The spinless Salpeter equation for a particle of mass 5 in a potential that changes its power

In the continuum in three dimensions (ħ = c = 1), H = √(p² + 25) + V(r), with V = 30(1 + r²)^(3/2). Bound the lowest level E for ℓ = 0, 1 and 3. Gaps are relative to the kinetic energy, without the rest mass.

Bounds are rounded outwards (lower ones down, upper ones up). Gaps and other percentages come from the printed numbers.

Two local substitutes for the root give lower bounds. One is Herbst's inequality, which in the sector ℓ is |p| ≥ C/r with C = 2Γ(ℓ/2 + 1)²/Γ(ℓ/2 + ½)². It's applied after √(p² + 25) ≥ s|p| + 5√(1 − s²) for any s in [0, 1]. The other uses that the square root is operator monotone: for any φ(r), 25 + p² ≥ M = 25 + φ′ + (2ℓ + 2)φ/r − φ², so H ≥ V + √M if M ≥ 0. From above, the root lies below each tangent (25 + p² + μ²)/(2μ), which gives a Schrödinger operator, and Ritz's method can take it exactly in momentum space. All bounds are proved in interval arithmetic. Brackets show the gap to the best bound on the other side.

For ℓ = 0, where the kinetic energy is about 3.07 (uncertified):
- With C = 2/π and s = 0.62, V + 0.62C/r ≥ 33.625, with its minimum at r ≈ 0.16, and the mass adds about 3.923, so E ≥ 37.54 (94%).
- φ = 6.69r/(0.25 + r²) gives M = 25 + 20.07/(0.25 + r²) − 58.1361r²/(0.25 + r²)² and E ≥ 39.97 (14%), tightest at r ≈ 0.20.
- φ = 8r/(0.25 + r²) − 2.4r/(0.5 + r) gives M = 25 − 7.2/(0.5 + r) + 24/(0.25 + r²) + 2.4r/(0.5 + r)² − 5.76r²/(0.5 + r)² + 38.4r²/((0.5 + r)(0.25 + r²)) − 80r²/(0.25 + r²)² and E ≥ 40.01 (13%), tightest at r ≈ 0.22.
- The best φ solves a Klein–Gordon problem: a validated node count shows 25 + p² ≥ max(40.25 − V, 0)², so E ≥ 40.25 (5.2%).
- The nonrelativistic tangent μ = 5 adds 5 to the level of p²/10 + V, at most 36.453, so E ≤ 41.46 (39%).
- The tangent μ = 8.1 adds about 5.593 to the level of p²/16.2 + V, at most 35.056, so E ≤ 40.65 (13%).
- The radial function e^(−7.5r) has ⟨V⟩ ≈ 32.477 and ⟨p²⟩ = 56.25, so Jensen's inequality would put its kinetic term below 9.014. Its momentum density, ∝ p²/(p² + 56.25)⁴, gives about 8.377, so E ≤ 40.86 (20%).
- Polynomials of 4, 6 and 8 terms times e^(−15r) give E ≤ 40.4186, 40.4108 and 40.4105 (1.3 s).
So 40.25 ≤ E ≤ 40.4105, a gap of 5.2%. The last Ritz step gained 0.19% of that.

For ℓ = 1, where the kinetic energy is about 4.99 (uncertified):
- With C = π/2 and s = 0.8, V + 0.8C/r ≥ 37.864, with its minimum at r ≈ 0.24, and the mass adds about 3.000, so E ≥ 40.86 (54%).
- φ = 8.5r/(0.25 + r²) gives M = 25 + 42.5/(0.25 + r²) − 89.25r²/(0.25 + r²)² and E ≥ 43.04 (11%), tightest at r ≈ 0.26.
- φ = 13r/(0.25 + r²) − 4.44r/√(0.04 + r²) gives M = 25 − 22.2/√(0.04 + r²) − 19.7136r²/(0.04 + r²) + 65/(0.25 + r²) + 4.44r²/(0.04 + r²)^(3/2) + 115.44r²/((0.25 + r²)√(0.04 + r²)) − 195r²/(0.25 + r²)² and E ≥ 43.19 (7.7%), tightest at r ≈ 0 and 0.28.
- The best φ gives E ≥ 43.43 (2.9%).
- The nonrelativistic tangent μ = 5 adds 5 to the level of p²/10 + V, at most 40.811, so E ≤ 45.82 (48%).
- The tangent μ = 10.1 adds about 6.288 to the level of p²/20.2 + V, at most 37.566, so E ≤ 43.86 (8.6%).
- The radial function r e^(−9.7r) has ⟨V⟩ ≈ 33.716 and ⟨p²⟩ = 94.09, so Jensen's inequality would put its kinetic term below 10.913. Its momentum density, ∝ p⁴/(p² + 94.09)⁶, gives about 10.286, so E ≤ 44.01 (12%).
- Polynomials of 4, 6 and 8 terms times r e^(−20r) give E ≤ 43.5778, 43.5765 and 43.5763 (2.0 s).
So 43.43 ≤ E ≤ 43.5763, a gap of 2.9%. The last Ritz step gained 0.14% of that.

For ℓ = 3, where the kinetic energy is about 8.58 (uncertified):
- With C = 9π/8 and s = 0.91, V + 0.91C/r ≥ 44.772, with its minimum at r ≈ 0.32, and the mass adds about 2.073, so E ≥ 46.84 (28%).
- φ = 12r/(0.25 + r²) gives M = 25 + 108/(0.25 + r²) − 168r²/(0.25 + r²)² and E ≥ 48.58 (7.4%), tightest at r ≈ 0.34.
- φ = 13r/(0.25 + r²) − 0.6r/(0.04 + r²) gives M = 25 − 5.4/(0.04 + r²) + 117/(0.25 + r²) + 0.84r²/(0.04 + r²)² + 15.6r²/((0.04 + r²)(0.25 + r²)) − 195r²/(0.25 + r²)² and E ≥ 48.66 (6.5%), tightest at r ≈ 0.33.
- The best φ gives E ≥ 49.131 (1.0%).
- The nonrelativistic tangent μ = 5 adds 5 to the level of p²/10 + V, at most 49.6501, so E ≤ 54.651 (64%).
- The tangent μ = 13.7 adds about 7.7624 to the level of p²/27.4 + V, at most 41.7454, so E ≤ 49.508 (4.4%).
- The radial function r³ e^(−14r) has ⟨V⟩ ≈ 35.3757 and ⟨p²⟩ = 196, so Jensen's inequality would put its kinetic term below 14.8661. Its momentum density, ∝ p⁸/(p² + 196)¹⁰, gives about 14.2440, so E ≤ 49.620 (5.7%).
- Polynomials of 4, 6 and 8 terms times r³ e^(−20r) give E ≤ 49.23119, 49.21943 and 49.21895 (2.1 s).
So 49.131 ≤ E ≤ 49.21895, a gap of 1.0%. The last Ritz step gained 0.55% of that.

The step from ℓ = 0 to ℓ = 1 is therefore between 3.01 and 3.33.